Bottom of the lowest band, from local energies, in a simple cubic lattice with space group Pa3̄

A particle in the infinite continuum has H = −∇² + V, where

V = 2 C₁ − 2 C₂
C₁ = cos(2x + y) − cos(2x − y) + cyclic
C₂ = cos(2x + 2y) + cos(2x − 2y) + cyclic

Lengths are in units of a/2π and energies of (2πħ/a)²/2m, for a cube of side a. Reciprocal vectors G = (h, j, l) have integer entries, and |G|² = h² + j² + l². Bound the least energy E₀, which is measured from V's mean. “+ cyclic” adds the two images, under x → y → z → x, of all the terms before it in its sum.

Bounds are rounded outwards (lower ones down, upper ones up). Percentages come from the printed numbers.

Term by term V ≥ −(2×6 + 2×6) = −24, and subdividing the cell proves V ≥ v = −14.9. To improve on E₀ ≥ −14.9, write H = (∇ + ∇S)†·(∇ + ∇S) + ε, with S real and periodic. Here ε = V + ∇²S − |∇S|² is the local energy of exp(−S). The first term is nonnegative and annihilates exp(−S), so min ε ≤ E₀ ≤ max ε (Barta).

Build S from C₁ and C₂. Each symmetrized wave C below has −∇²C = tC, so its coefficient in ∇Cᵢ·∇Cⱼ is that in CᵢCⱼ times (tᵢ + tⱼ − t)/2.

wave | t | size at most
C₁ | 5 | 6
C₂ | 8 | 6
C₃ = cos 2x + cos 2y + cos 2z | 4 | 3
C₄ = sin 2x cos y sin z + cyclic | 6 | 3
C₅ = cos 2x sin 2y sin z + cyclic | 9 | 3
C₆ = cos 3x sin y sin 2z + cyclic | 14 | 3
C₇ = cos 4x + cos 4y + cos 4z | 16 | 3
C₈ = cos(4x + y) − cos(4x − y) + cyclic | 17 | 6
C₉ = sin 3x cos 2y sin 2z + cyclic | 17 | 3
C₁₀ = cos(4x + 2y) + cos(4x − 2y) + cyclic | 20 | 6
C₁₁ = sin 4x sin y cos 2z + cyclic | 21 | 3
C₁₂ = cos 4x cos 2y cos 2z + cyclic | 24 | 3
C₁₃ = cos(4x + 3y) − cos(4x − 3y) + cyclic | 25 | 6
C₁₄ = cos(4x + 4y) + cos(4x − 4y) + cyclic | 32 | 6

C₁² = 3 − C₃ + 4 C₄ − 4 C₆ − C₇ + (1/2) C₁₀, so |∇C₁|² = 15 − 3 C₃ + 8 C₄ + 8 C₆ + 3 C₇ − (5/2) C₁₀
C₁C₂ = 2 C₅ − (1/2) C₈ − 2 C₉ − 2 C₁₁ + (1/2) C₁₃, so ∇C₁·∇C₂ = 4 C₅ + C₈ + 4 C₉ + 8 C₁₁ − 3 C₁₃
C₂² = 3 + 2 C₂ + 2 C₇ + 4 C₁₂ + (1/2) C₁₄, so |∇C₂|² = 24 + 8 C₂ − 16 C₁₂ − 4 C₁₄

For S = s₁C₁ + s₂C₂, ε has mean −15 s₁² − 24 s₂², and its terms include C₁ times 2 − 5 s₁ and C₂ times −2 − 8 s₂ − 8 s₂².

The coefficients 0.4 and −0.25 would make ∇²S cancel V. Tuned for a term-by-term estimate, S = 0.051 C₁ − 0.14 C₂ gives
ε = −0.509415 + 1.745 C₁ − 1.0368 C₂ + 0.007803 C₃ − 0.020808 C₄ + 0.05712 C₅ − 0.020808 C₆ − 0.007803 C₇ + 0.01428 C₈ + 0.05712 C₉ + 0.0065025 C₁₀ + 0.11424 C₁₁ + 0.3136 C₁₂ − 0.04284 C₁₃ + 0.0784 C₁₄.
The waves add up to at most 19.341 in size, so E₀ ≥ −19.86, which is no better than v.

Tuned for the true minimum, S = 0.22 C₁ − 0.17 C₂ gives
ε = −1.4196 + 0.9 C₁ − 0.8712 C₂ + 0.1452 C₃ − 0.3872 C₄ + 0.2992 C₅ − 0.3872 C₆ − 0.1452 C₇ + 0.0748 C₈ + 0.2992 C₉ + 0.121 C₁₀ + 0.5984 C₁₁ + 0.4624 C₁₂ − 0.2244 C₁₃ + 0.1156 C₁₄.
At (π/2, π/2, π/2), ε ≈ −6.16, and subdivision proves −6.37 ≤ ε ≤ 4.0 everywhere.

Since min ε is concave in S, it can be maximized numerically, and then proved by subdivision. The listed waves join S in order of their terms' sizes in the last ε above. The shortfall is measured from the upper end of −4.230 ≤ E₀ ≤ −4.229, which Ritz's method and a Schur complement give in 540 fully symmetric functions (the ground state is positive, so it has that symmetry).

waves in S | rounded coefficients of C₁, C₂ | E₀ ≥ | relative shortfall | time
C₁ and C₂ | 0.22, −0.17 | −6.37 | 51% | 0.7 s
+ C₁₁, C₁₂ | 0.23, −0.19 | −6.10 | 44% | 4.1 s
+ C₄, C₆, C₁₃ | 0.27, −0.23 | −5.36 | 27% | 0.7 s
+ C₃, C₅, C₇, C₈, C₉, C₁₀, C₁₄ | 0.27, −0.21 | −4.83 | 14% | 0.8 s

Add one wave to C₁ and C₂ and optimize again, for six of the twelve others. C₅ with a rounded coefficient of 0.050 gives E₀ ≥ −6.22 (removing 7.0% of the shortfall), C₁₂ with 0.012 gives −6.23 (6.5%) and C₁₃ with −0.0087 gives −6.05 (15%). C₄, C₆ and C₁₁ each remove little or nothing.

Second-order perturbation theory gives −2²×3/5 − 2²×3/8 ≈ −3.900, which is provably too high, by about 7.8% of |E₀|.